Testing a local energy with a kink for a quadratic-plus-sextic potential on the line

(a) A particle on the line has H = −d²/dx² + V with V = x⁶/4 − x²/4 (ħ²/2m = 1). E₀ is its lowest energy. It is claimed that ξ = exp(|x| − 37x²/40 + |x|³/15) has Hξ/ξ ≥ C = 5/6 for x ≠ 0, and hence that E₀ ≥ C. Check the argument and its conclusion.
(b) As in (a), with ξ = exp(3|x|/2 − 29x²/20 + 4|x|³/15) and C = 13/20.

Bounds are rounded outwards (lower ones down, upper ones up). Gaps and percentages come from the rounded numbers as printed.

(a) The ground state has no node, so work among even states. By symmetry all formulas are written for x > 0.

With W = −ξ′/ξ = −x²/5 + 37x/20 − 1 and U = V + W′ − W²,
  W′ = 37/20 − 2x/5 and W² = x⁴/25 − 37x³/50 + 1529x²/400 − 37x/10 + 1
  U = x⁶/4 − x⁴/25 + 37x³/50 − 1629x²/400 + 33x/10 + 17/20
  U − 5/6 = (x − 6/5)²(x⁴/4 + 3x³/5 + 329x²/324 + 2995x/1296 + 5/432) + 199x⁴/8100 + 337x³/162000 ≥ 0
so the premise is right. But W jumps from 1 to −1 at the origin, which adds −2δ(x) to U. The argument proves only H + 2δ(x) ≥ 5/6.

The state ψ = e^(−ax²/2) has ⟨xⁿ⁺²⟩/⟨xⁿ⟩ = (n + 1)/(2a), and kinetic energy a/2. So ⟨H⟩ = a/2 + 15/(32a³) − 1/(8a), which has a minimum near a = 1.25, and a = 4/3 gives E₀ ≤ 2/3 + 405/2048 − 3/32 = 4735/6144 < 0.771. That is less than C, so the conclusion is false.

A valid lower bound. For real W(x), integrating ‖ψ′ + Wψ‖² by parts gives H = A†A + U, with A = d/dx + W and U = V + W′ − W² (W(0) = 0 leaves no boundary term). As A†A ≥ 0, E₀ ≥ inf U, and a number lies under U if the difference can be written with no negative term. With W = bx³ + ax, U = (1/4 − b²)x⁶ − 2abx⁴ + (−a² + 3b − 1/4)x² + a, and inf U is largest near a = 0.647 and b = 0.318. For W = 17x³/50 + 16x/25,
  W′ = 51x²/50 + 16/25 and W² = 289x⁶/2500 + 272x⁴/625 + 256x²/625
  U = 84x⁶/625 − 272x⁴/625 + 901x²/2500 + 16/25
  U − 16/25 = 84x⁶/625 − 272x⁴/625 + 901x²/2500 = (84/625)x²(x² − 34/21)² + 17x²/2100 ≥ 0
so E₀ ≥ 16/25 = 0.64.

So 0.640 ≤ E₀ ≤ 0.771, a gap of 17% of the zero-point energy (0.793). Numerically (uncertified) E₀ ≈ 0.6972. On the same scale the lower bound misses it by 7.2%, and the upper by 9.3%. C ≈ 0.8333 lies above the numerical E₀ by 17% of that scale.

(b) With W = −ξ′/ξ = −4x²/5 + 29x/10 − 3/2 and U = V + W′ − W²,
  W′ = 29/10 − 8x/5 and W² = 16x⁴/25 − 116x³/25 + 1081x²/100 − 87x/10 + 9/4
  U = x⁶/4 − 16x⁴/25 + 116x³/25 − 553x²/50 + 71x/10 + 13/20
  U − 13/20 = x(x − 6/5)²(x³/4 + 3x²/5 + 11x/25 + 4707/1000) + (1/8)x(x − 992/625)² + 2742x/390625 ≥ 0
so the premise is right. But W jumps from 3/2 to −3/2 at the origin, which adds −3δ(x) to U. The argument proves only H + 3δ(x) ≥ 13/20.

With W = kx³ + bx² + ax, U = (1/4 − k²)x⁶ − 2bkx⁵ − (2ak + b²)x⁴ − 2abx³ + (−a² + 3k − 1/4)x² + 2bx + a, and inf U is largest near a = 0.735, b = −0.177 and k = 0.430. For W = 2x³/5 − 7x²/50 + 18x/25,
  W′ = 6x²/5 − 7x/25 + 18/25 and W² = 4x⁶/25 − 14x⁵/125 + 1489x⁴/2500 − 126x³/625 + 324x²/625
  U = 9x⁶/100 + 14x⁵/125 − 1489x⁴/2500 + 126x³/625 + 1079x²/2500 − 7x/25 + 18/25
  U − 33/50 = (x − 6/5)²[(x − 1/3)²(9x²/100 + 97x/250 + 233/750) + 39x/1000 + 193/27000] + 77x³/25000 + 49x²/75000 ≥ 0
so E₀ ≥ 33/50 = 0.66. That exceeds C, so the conclusion happens to be true.

Upper bound. The mean energy of any trial state is at least E₀. The state ψ = e^(−ax²/2) has ⟨xⁿ⁺²⟩/⟨xⁿ⟩ = (n + 1)/(2a), and kinetic energy a/2. So ⟨H⟩ = a/2 + 15/(32a³) − 1/(8a), which has a minimum near a = 1.25, and a = 4/3 gives E₀ ≤ 2/3 + 405/2048 − 3/32 = 4735/6144 < 0.771.

A more flexible state does better. Take ψ = (1 + 2x²/3)φ with φ = e^(−x²), so that ψ′/φ = −4x³/3 − 2x/3. Averaging over the normalized φ², ⟨xⁿ⁺²⟩/⟨xⁿ⟩ = (n + 1)/4, so ⟨x²⟩ = 1/4, ⟨x⁴⟩ = 3/16, ⟨x⁶⟩ = 15/64, ⟨x⁸⟩ = 105/256 and ⟨x¹⁰⟩ = 945/1024. Then
  norm = ⟨4x⁴/9 + 4x²/3 + 1⟩ = 1/12 + 1/3 + 1 = 17/12
  kinetic = ⟨16x⁶/9 + 16x⁴/9 + 4x²/9⟩ = 5/12 + 1/3 + 1/9 = 31/36
  potential = ⟨x¹⁰/9 + x⁸/3 + 5x⁶/36 − x⁴/3 − x²/4⟩ = 105/1024 + 35/256 + 25/768 − 1/16 − 1/16 = 451/3072
and E₀ ≤ (31/36 + 451/3072)/(17/12) = 9289/13056 < 0.712.

So 0.660 ≤ E₀ ≤ 0.712, a gap of 6.6% of the zero-point energy (0.793). Numerically (uncertified) E₀ ≈ 0.6972. On the same scale the lower bound misses it by 4.7%, and the upper bounds 0.771 and 0.712 by 9.3% and 1.9%. C = 0.65 lies below the numerical E₀ by 6.0% of that scale.